Sturmian bounds for H₅⁴⁺ as a piece of the body-centred cubic lattice

Nuclei 1–5, each of charge 1, are fixed at (0,0,1), (1,1,0), (2,2,1), (3,3,2) and (4,4,1), in units of 2.5/√3. An electron in ℝ³, at distances r₁, …, r₅ from them, has H = −½Δ − 1/r₁ − … − 1/r₅ in atomic units. We enclose its ground energy E.

Bounds are rounded outwards (lower ones down, upper ones up), and the ratios Mv/v up for E's lower bound and down for its upper one. Gaps and percentages of −E come from the printed bounds.

The point group C₂h makes the sites within {1,5} and {2,4} equivalent. The table gives the distances Rᵢⱼ, the potential of the other charges Zⱼ, and ⟨H⟩ (rounded up) in each nucleus's own 1s orbital. Distances, overlaps and matrices are shown rounded, but used unrounded.
site | to 1 | to 2 | to 3 | to 4 | to 5 | Σ Zⱼ/Rᵢⱼ | 1s energy
1 | 0 | 2.5 | 4.08 | 6.29 | 8.16 | 0.926 | −1.41
2 | 2.5 | 0 | 2.5 | 5 | 6.29 | 1.16 | −1.64
3 | 4.08 | 2.5 | 0 | 2.5 | 4.08 | 1.29 | −1.77
Site 3 gives E ≤ −1.77, and merging all 5 units of charge gives E ≥ −12.5.

In the inner product of −½Δ + k²/2, k/rᵢ = Σₙ Pᵢₙ/n, where Pᵢₙ projects on the n² Sturmians of shell n about site i (hydrogen orbitals, all with exponent k). So H ≥ −k²/2 exactly when K = Σ ZᵢPᵢₙ/n is at most k (Birman–Schwinger). Past shell N, replacing 1/n by 1/(N+1) raises K and gives a lower bound on E, while replacing it by 0 gives an upper bound. As Σₙ Pᵢₙ = 1, either leaves a finite matrix.

For N = 1, K ≤ 2.5 + ½Σ ZᵢPᵢ₁, and that sum's nonzero eigenvalues are those of Mᵢⱼ = S(Rᵢⱼ)Zⱼ, with the overlap S(R) = (1+kR)e^(−kR). For a positive v, the top one lies between the least and greatest (Mv)ᵢ/vᵢ (Collatz–Wielandt). At k = 3.05, S(2.5) = 0.0042 and the rest are under 0.0005. With v = 1 the greatest ratio is 1.009. So K ≤ 2.5 + 1.009/2 ≤ 3.05, and E ≥ −4.65125.
For the upper bound, K ≥ Σ ZᵢPᵢ₁. At k = 1.3, S(2.5) = 0.165, S(4.08) = 0.031, S(5) = 0.011, S(6.29) = 0.0026 and the rest are under 0.0005. Here are M, with its columns summed over equivalent sites, and a v:
M | 1,5 | 2,4 | 3 | v | Mv/v
1 | 1.000 | 0.167 | 0.031 | 3 | 1.341
2 | 0.167 | 1.011 | 0.165 | 5 | 1.309
3 | 0.063 | 0.330 | 1 | 6 | 1.305
So K reaches 1.305 ≥ 1.3, and E ≤ −0.845.

More shells, with k tuned, give these bounds in interval arithmetic. Only functions invariant under C₂h are needed, as the ground state is positive.
N | functions | tail 5/(N+1) | lower | upper | gap/(−E) | time
1 | 3 | 5/2 | −4.52 | −0.85 | 199% | 30 ms
2 | 10 | 5/3 | −2.79 | −1.11 | 91% | 30 ms
3 | 26 | 5/4 | −2.20 | −1.37 | 45% | 40 ms
4 | 50 | 1 | −2.00 | −1.56 | 24% | 50 ms
6 | 140 | 5/7 | −1.89 | −1.77 | 6.5% | 60 ms
8 | 300 | 5/9 | −1.864 | −1.825 | 2.1% | 0.1 s
12 | 910 | 5/13 | −1.855 | −1.843 | 0.65% | 1.2 s
15 | 1704 | 5/16 | −1.8523 | −1.8463 | 0.32% | 4.4 s
From N = 8 to 15 the gap falls like N^−3.0. The upper bound passes site 3's −1.77 by N = 8. An uncertified Ritz calculation in 215 Gaussians gives −1.8500.

A cut only misprices the weight beyond it. Here, uncertified, are the N = 15 trial state's weights ⟨Pᵢₙ⟩ in percent, the Gaussians' ⟨1/rᵢ⟩ = −∂E/∂Zᵢ, and the same derivative of the N = 2 lower bound.
site | n=1 | 2 | 3 | 4 | 5 | 6 | 7 | n>7 | ⟨1/rᵢ⟩ | at N=2
1 | 1.5 | 3.9 | 11.0 | 19.3 | 21.1 | 17.4 | 10.9 | 14.9 | 0.270 | 0.863
2 | 14.8 | 16.3 | 21.1 | 21.7 | 12.7 | 5.3 | 2.9 | 5.2 | 0.490 | 1.12
3 | 49.1 | 25.0 | 14.2 | 6.9 | 2.7 | 0.4 | 0.5 | 1.2 | 0.847 | 1.28
So ⟨−½Δ⟩ ≈ −1.850 + 2×0.270 + 2×0.490 + 0.847 ≈ 0.52. Cutting only some sites from 8 shells to 2 drops the lower bound from −1.864 to −2.288 for {1,5} (23% of −E), −2.075 for {2,4} (11%) and −1.899 for {3} (1.9%).

Taking one nucleus away, with the others fixed, releases its repulsion less the rise in E:
removed | N | new E | repulsion lost | net energy released
1 | 10 | [−1.628, −1.615] | [0.9263, 0.9264] | [0.689, 0.709]
2 | 10 | [−1.547, −1.528] | [1.1589, 1.1590] | [0.834, 0.860]
3 | 13 | [−1.337, −1.322] | [1.2898, 1.2899] | [0.759, 0.781]
Losing nucleus 2 provably releases most among these.